Certifying the spin gap of a C₁₂H₁₂ hydrocarbon with one octagon in the Pariser–Parr–Pople model

The molecule is C₁₂H₁₂, with the SMILES C=CC1=CC=CC=CC(C=C)=C1. Its 12 carbons, numbered in that order, have one π orbital each, and the 12 bonds are 1–2–…–11, 3–12 and 9–12. The Hamiltonian is H = −Σ tᵢⱼhᵢⱼ + U Σ nᵢ↑nᵢ↓ + Σ Vᵢⱼ(nᵢ − 1)(nⱼ − 1), where hᵢⱼ = Σσ (c†ᵢσ cⱼσ + h.c.) hops along a bond. The hopping tᵢⱼ is 2.6 eV on 1–2 and 10–11, 2.2 eV on 2–3 and 9–10, and 2.4 eV on the other bonds, with U = 11.26 eV. The geometry is idealized as flat, with bonds of 1.4 Å, regular rings, radial bonds from the rings and 120° angles in the chains; 1–2–3–12 and 12–9–10–11 are trans. The last sum has each pair of atoms once. At r Å apart, Vᵢⱼ is Ohno's form U/√(1 + (Ur/14.4)²) rounded to 0.01 eV, which at the shortest distances gives 7.59 eV at 1.40 Å, 5.42 eV at 2.33 Å and 5.25 eV at 2.425 Å.

For 12 π electrons in this finite lattice model, E(S) is the lowest energy with total spin S. Which spin lies lowest, and by how much?

Bounds are rounded outwards (lower ones down, upper ones up). Gaps and ratios come from the rounded numbers.

The Hückel levels are ±5.206, ±4.104, ±3.806, ±2.506, ±2.138 and 0 (twice) eV, so 12 free electrons leave an open shell, with two in the two orbitals at 0 eV. Atoms 1, 3, 5, 7, 9 and 11 form one sublattice, against six in the other, so Ovchinnikov's rule suggests S = 0. The table has the first four of the seven possible spins.

S | multiplets | free electrons | E(S) ≤ (Lanczos vector)
0 | 226,512 | −35.52 | −25.603
1 | 382,239 | −35.52 | −25.185
2 | 196,625 | −31.24 | −21.842
3 | 44,044 | −26.23 | −18.189

The trial states suggest Δ = E(1) − E(0) ≈ 0.418 eV, but a positive lower bound on Δ needs a lower bound on E(1) above −25.603 eV. We minimize ⟨H⟩ over moments for which ⟨A†B⟩ is a positive semidefinite matrix, and verify the dual solution in interval arithmetic. The sector enters as ⟨A†Z⟩ = 0 for Z = Σnᵢ − 12 and the total Sᶻ − S and S⁺, which annihilate a multiplet's top state. Moments are averaged over particle–hole conjugation and the symmetry (1↔11, 2↔10, 3↔9, 4↔8, 5↔7). Rung 0 draws A and B from 1, cᵢσ, nᵢ, nᵢ↑nᵢ↓, cᵢ↑cᵢ↓ and the spins Sᵢ, and each later rung adds a family, all together with adjoints, spin-rotated images and i ↔ j.

rung | added | moments | seconds | E(0) ≥ | E(1) ≥ | Δ ≥ | Δ ≤
0 | – | 169 and 297 | 0.3 | −35.520 | −35.520 | −9.917 | 10.335
1 | nᵢ↓cᵢ↑ on the 12 atoms | 218 and 400 | 0.6 | −30.705 | −30.141 | −4.538 | 5.520
2 | c†ᵢσ cⱼσ′ and cᵢσ cⱼσ′ on the 12 bonds | 470 and 984 | 3.5 | −27.790 | −26.543 | −0.940 | 2.605
3 | Sᶻᵢcⱼ↑ + S⁻ᵢcⱼ↓ on the 12 bonds | 642 and 1334 | 4.9 | −27.132 | −26.348 | −0.745 | 1.947
4 | nᵢcⱼ↑ on the 12 bonds | 918 and 1898 | 13 | −26.896 | −26.009 | −0.406 | 1.711
5 | c†ⱼ↓cᵢ↑cᵢ↓ on the 12 bonds | 1298 and 2670 | 28 | −26.802 | −25.910 | −0.307 | 1.617

No rung proves Δ > 0: the last leaves 0.725 eV between the bounds on E(1), which is 1.7 times the expected gap. The differences of each rung's two lower bounds, 0.564, 1.247, 0.784, 0.887 and 0.892 eV from rung 1 on, are only estimates. At rung 4, a rotation-invariant mixture with only ⟨S²⟩ ≥ 2 has 918 moments and gives E(1) ≥ −26.879 eV, a loss of 0.870 eV. Keeping Sᶻ = 1 but dropping the condition on S⁺ gives −26.012 eV, a loss of 0.003 eV.

Some uncertified moments at rung 5, beside the symmetry-averaged trial states', are:

moment | S = 0, optimum | S = 0, trial | S = 1, optimum | S = 1, trial
⟨Sᶻ₁⟩ | 0.000 | 0.000 | 0.082 | 0.068
⟨Sᶻ₂⟩ | 0.000 | 0.000 | −0.014 | −0.026
⟨Sᶻ₃⟩ | 0.000 | 0.000 | 0.093 | 0.108
⟨Sᶻ₄⟩ | 0.000 | 0.000 | 0.122 | 0.127
⟨Sᶻ₅⟩ | 0.000 | 0.000 | 0.089 | 0.096
⟨Sᶻ₆⟩ | 0.000 | 0.000 | 0.120 | 0.133
⟨Sᶻ₁₂⟩ | 0.000 | 0.000 | 0.133 | 0.122
⟨h₁₂⟩ | 1.738 | 1.752 | 1.672 | 1.743
⟨h₂₃⟩ | 0.703 | 0.680 | 0.767 | 0.692
⟨h₃₄⟩ | 1.098 | 1.056 | 1.049 | 1.041
⟨h₃,₁₂⟩ | 1.125 | 1.090 | 1.084 | 1.101
⟨h₄₅⟩ | 1.200 | 1.177 | 1.197 | 1.206
⟨h₅₆⟩ | 1.169 | 1.135 | 1.146 | 1.138
electrons per orbital at −2.506 | 1.934 | 1.910 | 1.899 | 1.917
electrons per orbital at −2.138 | 1.928 | 1.909 | 1.869 | 1.909
electrons per orbital at 0.000 | 1.000 | 1.000 | 1.000 | 1.000
electrons per orbital at 2.138 | 0.072 | 0.091 | 0.131 | 0.091